Density-matrix bounds for phosphaethyne (HCP) as the C–P bond stretches, (10e, 9o)

The model geometry is linear, with these bond lengths in Å: C–P 1.54; C–H 1.08. From there C–P is set to r = 1.3, 1.54, 1.8, 2.2, 2.6, 3.1 and 3.9 Å, the pieces moving rigidly. At each point H is the Coulomb Hamiltonian of 10 electrons in the 9 natural orbitals of a ¹A₁ CASSCF/cc-pVDZ solution, with 6 inner orbitals (4 a₁, 1 b₁, 1 b₂) kept full. This finite model is defined by its integrals in double precision, and its lower bounds say nothing about the continuum.

Orbitals at 1.54 Å (C2v labels; main atomic weights):
1 (a₁): mainly s (σ); P 3s 79%, C 2s 8%
2 (a₁): σ(C–H); H 1s 41%, C 2p 32%
3 (a₁): σ(C–P); P 3p 51%, C 2s 23%
4 (b₁), 5 (b₂): π(C–P); C 2p 49%, P 3p 50%
6 (b₁), 7 (b₂): π*(C–P); C 2p 49%, P 3p 50%
8 (a₁): σ*(C–P, C–H); C 2s 41%, P 3p 34%
9 (a₁): σ*(C–P, C–H); H 1s 44%, C 2p 37%

E(r) is H's lowest singlet eigenvalue, in millihartree (mEh) from −379.123 hartree. The correlation energy will mean its depth below the restricted Hartree–Fock solution of H that is reached from Φ, the closed-shell determinant of these orbitals with most weight in that state. How do the lower bounds hold up along this path, and do MP2 or coupled cluster fall below them?

Energy bounds are rounded outwards (lower ones down, upper ones up), and MP2, CCSD and CCSD(T) energies towards E. The bounds' gaps, and the percentages that follow, come from the printed numbers.

⟨H⟩ is linear in the one- and two-electron density matrices (the moments), so its minimum under conditions that every state obeys is a lower bound, here certified in interval arithmetic. The minimizing moments are called the optimum. With annihilators a, occupations n = a†a and their total N, ⟨B†B⟩ ≥ 0 for any linear combination B of monomials aa (D), a†a† (Q) or a†a (G). For aaa (T1) or a†aa (T2), the three-electron terms cancel in ⟨B†B + BB†⟩ ≥ 0. The moments are spin-invariant, and obey the sum rules ⟨X(N − 10)⟩ = ⟨XS_z⟩ = 0 for X = 1 or a†a.

Full CI gives the trial state Ψ (¹A₁), which is numerically exact, so the gaps below are the lower bounds' own slack.
r | natural occupations | weight of Φ | correlation energy | E ≤
1.3 Å | 1.99 1.98 1.98 1.95 1.95 0.05 0.05 0.02 0.02 | 0.93 | 110 | −14.116
1.54 Å | 1.99 1.98 1.97 1.92 1.92 0.08 0.08 0.03 0.02 | 0.90 | 133 | −133.484
1.8 Å | 1.99 1.98 1.96 1.86 1.86 0.14 0.14 0.05 0.02 | 0.84 | 166 | −99.11
2.2 Å | 1.99 1.98 1.90 1.67 1.67 0.33 0.33 0.10 0.02 | 0.66 | 214 | 5.69
2.6 Å | 2.00 1.98 1.73 1.38 1.38 0.62 0.62 0.27 0.02 | 0.39 | 240 | 75.34
3.1 Å | 2.00 1.98 1.40 1.12 1.12 0.88 0.88 0.60 0.02 | 0.16 | 273 | 107.434
3.9 Å | 2.00 1.98 1.12 1.02 1.02 0.98 0.98 0.88 0.02 | 0.08 | 306 | 115.626

Lower bounds, with each gap as a share of the correlation energy:
r | DQ | DQG | DQG+T1 | DQG+T1+T2
1.3 Å | −652 (580%) | −30.79 (15%) | −20.70 (6.0%) | −14.724 (0.55%)
1.54 Å | −938 (605%) | −154.7 (16%) | −142.38 (6.7%) | −134.605 (0.84%)
1.8 Å | −1218 (674%) | −125.4 (16%) | −111.62 (7.5%) | −101.32 (1.3%)
2.2 Å | −1517 (712%) | −25.3 (14%) | −10.98 (7.8%) | 1.35 (2.0%)
2.6 Å | −1732 (753%) | 43.3 (13%) | 59.88 (6.4%) | 71.45 (1.6%)
3.1 Å | −1940 (750%) | 87.4 (7.3%) | 101.25 (2.3%) | 106.439 (0.36%)
3.9 Å | −2194 (755%) | 107.25 (2.7%) | 114.396 (0.40%) | 115.469 (0.051%)
mean seconds | 0.1 | 0.2 | 0.5 | 3.6

Next is the DQG optimum, uncertified. An eigenvalue is the least value of a condition's mean square over B with coefficients of norm 1 (– if above −10⁻⁵).
r | DQG gap | largest difference from Ψ's occupations | T1 eigenvalue | T2 eigenvalue | gap closed by T1
1.3 Å | 16.674 | 0.011 | −0.0089 | −0.013 | 61%
1.54 Å | 21.216 | 0.018 | −0.011 | −0.016 | 58%
1.8 Å | 26.29 | 0.020 | −0.013 | −0.019 | 52%
2.2 Å | 30.99 | 0.017 | −0.017 | −0.023 | 46%
2.6 Å | 32.04 | 0.056 | −0.053 | −0.065 | 52%
3.1 Å | 20.034 | 0.12 | −0.081 | −0.10 | 69%
3.9 Å | 8.376 | 0.085 | −0.086 | −0.16 | 85%

At 1.54 Å, Ψ has the leading weights |222220000⟩ 0.899, |222111100⟩ 0.022, |222022000⟩ 0.019 (digits are occupations of that point's natural orbitals, in order). The DQG optimum violates T1, for example on orbitals 2 [σ(C–H)], 6 [π*(C–P)] and 8, 9 [σ*(C–P, C–H)]. Take B₁ = a₈↑a₆↑a₂↑ and B₂ = a₉↑a₆↑a₂↑ (braces are anticommutators).
rounded mean of | Ψ | DQG
{B₁†, B₁} = n₂↑n₆↑n₈↑ + (1−n₂↑)(1−n₆↑)(1−n₈↑) = 1 − n₂↑ − n₆↑ − n₈↑ + n₂↑n₆↑ + n₂↑n₈↑ + n₆↑n₈↑ | 0.0084 | 0.0061
{B₂†, B₂} = n₂↑n₆↑n₉↑ + (1−n₂↑)(1−n₆↑)(1−n₉↑) | 0.0038 | 0.0006
{B₁†, B₂} = [n₂↑n₆↑ − (1−n₂↑)(1−n₆↑)]a†₈↑a₉↑ = −(1 − n₂↑ − n₆↑)a†₈↑a₉↑ | 0.0044 | 0.0044
In the last column the cross term's size exceeds the Cauchy–Schwarz limit √(0.0061×0.0006) = 0.0019. For B = B₁ − 2B₂, ⟨B†B + BB†⟩ = 0.0061 + 4×0.0006 − 4×0.0044 = −0.0091, against 0.0060 in Ψ. Alone, this 2×2 block gains next to nothing.

That optimum also violates T2, for example on orbitals 5 [π(C–P)] and 6, 7 [π*(C–P)]. Take B₁ = a†₆↑a₇↑a₅↑ and B₂ = a†₆↓a₇↑a₅↓.
rounded mean of | Ψ | DQG
{B₁†, B₁} = n₅↑(1−n₆↑)n₇↑ + (1−n₅↑)n₆↑(1−n₇↑) = n₆↑ − n₅↑n₆↑ + n₅↑n₇↑ − n₆↑n₇↑ | 0.0072 | 0.0052
{B₂†, B₂} = n₅↓(1−n₆↓)n₇↑ + (1−n₅↓)n₆↓(1−n₇↑) | 0.0114 | 0.0049
{B₁†, B₂} = −[n₇↑ + (1−n₇↑)]a†₅↑a†₆↓a₆↑a₅↓ = −a†₅↑a†₆↓a₆↑a₅↓ | −0.0036 | −0.0073
In the last column the cross term's size exceeds the Cauchy–Schwarz limit √(0.0052×0.0049) = 0.0050. For B = B₁ + B₂, ⟨B†B + BB†⟩ = 0.0052 + 0.0049 − 2×0.0073 = −0.0045, against 0.0114 in Ψ. Alone, this 2×2 block gains next to nothing.

At 2.6 Å, where the DQG gap is largest in mEh, Ψ has the leading weights |222220000⟩ 0.385, |222111100⟩ 0.129, |222022000⟩ 0.115. The DQG optimum violates T2, for example on orbitals 3 [σ(C–P)], 4, 5 [π(C–P)], 6, 7 [π*(C–P)] and 8 [σ*(C–P)]. Take B₁ = a†₄↓a₈↑a₅↑, B₂ = a†₆↓a₈↑a₇↑ and B₃ = a†₄↓a₇↑a₃↑.
rounded mean of | Ψ | DQG
{B₁†, B₁} = (1−n₄↓)n₅↑n₈↑ + n₄↓(1−n₅↑)(1−n₈↑) = n₄↓ − n₄↓n₅↑ − n₄↓n₈↑ + n₅↑n₈↑ | 0.164 | 0.204
{B₂†, B₂} = (1−n₆↓)n₇↑n₈↑ + n₆↓(1−n₇↑)(1−n₈↑) | 0.139 | 0.153
{B₃†, B₃} = n₃↑(1−n₄↓)n₇↑ + (1−n₃↑)n₄↓(1−n₇↑) | 0.094 | 0.038
{B₁†, B₂} = [n₈↑ + (1−n₈↑)]a†₅↑a†₆↓a₇↑a₄↓ = a†₅↑a†₆↓a₇↑a₄↓ | −0.065 | −0.090
{B₁†, B₃} = [(1−n₄↓) + n₄↓]a†₅↑a†₈↑a₇↑a₃↑ = a†₅↑a†₈↑a₇↑a₃↑ | −0.078 | −0.093
{B₂†, B₃} = −[n₇↑ + (1−n₇↑)]a†₄↓a†₈↑a₆↓a₃↑ = −a†₄↓a†₈↑a₆↓a₃↑ | 0.025 | −0.013
For B = B₁ + B₂ + 2B₃, the last column gives ⟨B†B + BB†⟩ = 0.204 + 0.153 + 4×0.038 − 2×0.090 − 4×0.093 − 4×0.013 = −0.095, against 0.337 in Ψ. Alone, this 3×3 block gives E ≥ 43.5, closing 0.6% of the gap.

That optimum also violates T1, for example on orbitals 3 [σ(C–P)], 4, 5 [π(C–P)], 6, 7 [π*(C–P)] and 8 [σ*(C–P)]. Take B₁ = a₈↓a₇↑a₆↑, B₂ = a₇↓a₄↑a₃↑ and B₃ = a₈↓a₅↑a₄↑, with {B₁†, B₂} = 0.
rounded mean of | Ψ | DQG
{B₁†, B₁} = n₆↑n₇↑n₈↓ + (1−n₆↑)(1−n₇↑)(1−n₈↓) = 1 − n₆↑ − n₇↑ − n₈↓ + n₆↑n₇↑ + n₆↑n₈↓ + n₇↑n₈↓ | 0.472 | 0.476
{B₂†, B₂} = n₃↑n₄↑n₇↓ + (1−n₃↑)(1−n₄↑)(1−n₇↓) | 0.205 | 0.224
{B₃†, B₃} = n₄↑n₅↑n₈↓ + (1−n₄↑)(1−n₅↑)(1−n₈↓) | 0.108 | 0.025
{B₁†, B₃} = [n₈↓ + (1−n₈↓)]a†₆↑a†₇↑a₅↑a₄↑ = a†₆↑a†₇↑a₅↑a₄↑ | −0.076 | −0.089
{B₂†, B₃} = −[n₄↑ + (1−n₄↑)]a†₃↑a†₇↓a₈↓a₅↑ = −a†₃↑a†₇↓a₈↓a₅↑ | 0.103 | 0.081
For B = B₁ − B₂ + 4B₃, the last column gives ⟨B†B + BB†⟩ = 0.476 + 0.224 + 16×0.025 − 8×0.089 − 8×0.081 = −0.260, against 0.973 in Ψ. Alone, this 3×3 block gains next to nothing.

At 3.9 Å, Ψ has the leading weights |222111100⟩ 0.098, |221121010⟩ 0.083, |221210110⟩ 0.083. The DQG optimum violates T2, for example on orbitals 3 [σ(C–P)], 4, 5 [π(C–P)], 6, 7 [π*(C–P)] and 8 [σ*(C–P)]. Take B₁ = a†₆↓a₇↑a₃↑, B₂ = a†₄↓a₅↑a₃↑ and B₃ = a†₄↓a₈↑a₇↑.
rounded mean of | Ψ | DQG
{B₁†, B₁} = n₃↑(1−n₆↓)n₇↑ + (1−n₃↑)n₆↓(1−n₇↑) = n₆↓ − n₃↑n₆↓ + n₃↑n₇↑ − n₆↓n₇↑ | 0.168 | 0.248
{B₂†, B₂} = n₃↑(1−n₄↓)n₅↑ + (1−n₃↑)n₄↓(1−n₅↑) | 0.167 | 0.173
{B₃†, B₃} = (1−n₄↓)n₇↑n₈↑ + n₄↓(1−n₇↑)(1−n₈↑) | 0.171 | 0.088
{B₁†, B₂} = [n₃↑ + (1−n₃↑)]a†₄↓a†₇↑a₆↓a₅↑ = a†₄↓a†₇↑a₆↓a₅↑ | 0.111 | 0.211
{B₁†, B₃} = −[n₇↑ + (1−n₇↑)]a†₃↑a†₄↓a₈↑a₆↓ = −a†₃↑a†₄↓a₈↑a₆↓ | 0.111 | 0.146
{B₂†, B₃} = [(1−n₄↓) + n₄↓]a†₃↑a†₅↑a₈↑a₇↑ = a†₃↑a†₅↑a₈↑a₇↑ | 0.109 | 0.018
For B = B₁ − B₂ − B₃, the last column gives ⟨B†B + BB†⟩ = 0.248 + 0.173 + 0.088 − 2×0.211 − 2×0.146 + 2×0.018 = −0.169, against 0.280 in Ψ. Alone, this 3×3 block, the better of two tried, gives E ≥ 107.27, closing 0.2% of the gap.

MP2, CCSD (iterated from the CISD amplitudes) and CCSD(T) are floating-point values for the same H, on the restricted Hartree–Fock solution that Φ relaxes to. A value below a lower bound is marked with the first rung that shows it. A – means that the method was not run, the reference being too poor, or did not converge. Unmarked values lie above E.
r | HOMO–LUMO gap (hartree) | MP2 | CCSD | CCSD(T)
1.3 Å | 0.72 | −3.6 | −12.59 | −13.34
1.54 Å | 0.57 | −124.6 | −130.8 | −131.88
1.8 Å | 0.44 | −95.7 | −93.8 | −95.9
2.2 Å | 0.33 | 97.9 | 16.7 | −23.1 < DQG+T1
2.6 Å | 0.25 | 199.5 | 104.5 | −53.9 < DQG
3.1 Å | 0.19 | 255.1 | – | –
3.9 Å | 0.14 | 263.5 | – | –
CCSD(T) is below this H's exact energy at 2.2 Å and 2.6 Å, at 2.6 Å by at least 71.45 − (−53.9) = 125.35 mEh (52% of the correlation energy).

One point's lower bound and another's upper bound enclose E(3.9 Å) − E(1.54 Å), which the trial energies put at 249.11.
conditions | at least | at most | width over that
DQG | 107.25 − (−133.484) = 240.734 | 115.626 − (−154.7) = 270.326 | 12%
DQG+T1 | 114.396 − (−133.484) = 247.88 | 115.626 − (−142.38) = 258.006 | 4.1%
DQG+T1+T2 | 115.469 − (−133.484) = 248.953 | 115.626 − (−134.605) = 250.231 | 0.51%
DQG proves that 1.54 Å is the lowest of these points in this orbital space, whereas DQ cannot rule out 1.3 Å, 1.8 Å, 2.2 Å, 2.6 Å, 3.1 Å or 3.9 Å.